The low levels of LiH₇⁹⁺ as a heptagonal pyramid

Nuclei 1–7 (charge 1) are at height z = 0, 1.725 from the z axis, at azimuths 0°, 360/7°, …, 2160/7°; nucleus 8 (charge 3) is at (0,0,1.8). They are held fixed. An electron in ℝ³, at distances r₁, …, r₈ from them, has H = −½Δ − 1/r₁ − … − 1/r₇ − 3/r₈ in atomic units. Which levels lie below −3.38, and in what order?

Bounds are rounded outwards (lower ones down, upper ones up). Gaps come from the printed bounds, as does the estimate's percentage error, which is rounded down.

The point group C₇v makes the sites within {1–7} equivalent. Its 5 symmetry sectors are named here by a function that belongs to each, about the centroid, (s) being the invariant one and φ the azimuth; (x,y), (xy) and (cos 3φ) are 2-fold. The second level of (s) is called 2(s). One s orbital on each of the 8 sites spans 2×(s), (x,y), (xy) and (cos 3φ), and the 24 p orbitals span 3×(s), 4×(x,y), 3×(xy), 3×(cos 3φ) and (sin 7φ).

Charge 3 alone has shells at −9/2, −9/8 and −1/2, and the others add −2.81 at its site. First-order perturbation theory within each shell is uncertified, and its states needn't resemble the true ones. Matched to each sector's levels by rank, it puts 1(s) near −7.308, 2(s) near −4.621, 1(x,y) near −3.807, 3(s) near −3.200, 4(s) near −2.916, 2(x,y) near −2.859 and 1(xy) near −2.493.

By Birman–Schwinger, the levels below −(2.6)²/2 are as many as the eigenvalues above 2.6 of Σ ZᵢPᵢₙ/n, where Zᵢ is site i's charge and Pᵢₙ projects on its shell n of Sturmians (hydrogen orbitals with exponent 2.6) in the inner product of −½Δ + 3.38. Past shell N, replacing 1/n by 0 can only lower that count, and by 1/(N+1) only raise it. The larger count is finite once 10/(N+1) < 2.6, from N = 3 on. Interval arithmetic gives these numbers of levels in each sector, and of states in all:
N | (s) | (x,y) | (xy) | others | states | time
2 | ≥1 | ≥0 | ≥0 | ≥0 | ≥1 | 8 ms
3 | 2–13 | 0–10 | 0–7 | 0–8 | 2–62 | 40 ms
4 | 2–5 | 1–2 | 0–1 | 0–1 | 4–13 | 40 ms
6 | 3–4 | 1–2 | 1 | 0 | 7–10 | 50 ms
8 | 4 | 2 | 1 | 0 | 10 | 0.2 s
So exactly 10 states, not counting spin, lie below −3.38.

Moving the exponent from 2.6 until a count changes encloses each level E.
level | N=4 (90 ms) | N=8 (0.4 s) | N=13 (4.3 s) | functions | last gap/(−E)
1(s) | [−9.69, −5.24] | [−7.71, −6.86] | [−7.43, −7.18] | 567 | 3%
2(s) | [−5.28, −4.06] | [−5.04, −4.95] | [−5.011, −4.987] | 567 | 0.5%
3(s) | [−4.47, −2.50] | [−3.81, −3.63] | [−3.736, −3.694] | 567 | 1%
4(s) | [−4.25, −2.40] | [−3.61, −3.49] | [−3.568, −3.538] | 567 | 0.8%
1(x,y) | [−4.83, −3.49] | [−4.53, −4.49] | [−4.5192, −4.5116] | 940 | 0.2%
2(x,y) | [−4.29, −2.17] | [−3.634, −3.558] | [−3.614, −3.601] | 940 | 0.4%
1(xy) | [−4.32, −2.32] | [−3.767, −3.697] | [−3.749, −3.736] | 932 | 0.3%
Of 14 pairs of levels in different sectors, these columns order 3, 11 and 13. N = 13 proves 1(s) < 2(s) < 1(x,y) < (1(xy), 3(s), overlapping) < 2(x,y) < 4(s).

The counts are also what Lehmann's method needs. If (H−λ)(H+3.38) is negative on the span of m independent trial functions of a sector, the top m of its counted levels lie above λ. With Ritz's upper bounds, even-tempered s, p, d and f Gaussians of that symmetry give
1(s) in [−7.327574, −7.327474], 2(s) in [−5.00119, −5.00104], 3(s) in [−3.7197, −3.7167] and 4(s) in [−3.566, −3.554] (169 functions, 17 s);
1(xy) in [−3.74453, −3.74370] (165 functions, 67 s).
Taking the better of each pair of bounds, 1(s) < 2(s) < 1(x,y) < 1(xy) < 3(s) < 2(x,y) < 4(s).

The first excitation, to 2(s), costs between 2.32 and 2.33. The first-order estimate wrongly puts 3(s) below 1(xy), 2(x,y) below 1(xy), 4(s) below 1(xy) and 4(s) below 2(x,y). The estimate −2.493 for 1(xy) is at least 33% too high.

With all lengths times 0.5, N = 13 gives 1(s) in [−10.449, −10.403], 2(s) in [−7.958, −7.922], 1(x,y) in [−7.2007, −7.1957], 1(xy) in [−5.0324, −5.0264], 3(s) in [−5.1521, −5.1423], 2(x,y) in [−4.7256, −4.7218] and 4(s) in [−4.788, −4.775]. So on the way 1(xy) crosses 3(s) and 2(x,y) crosses 4(s).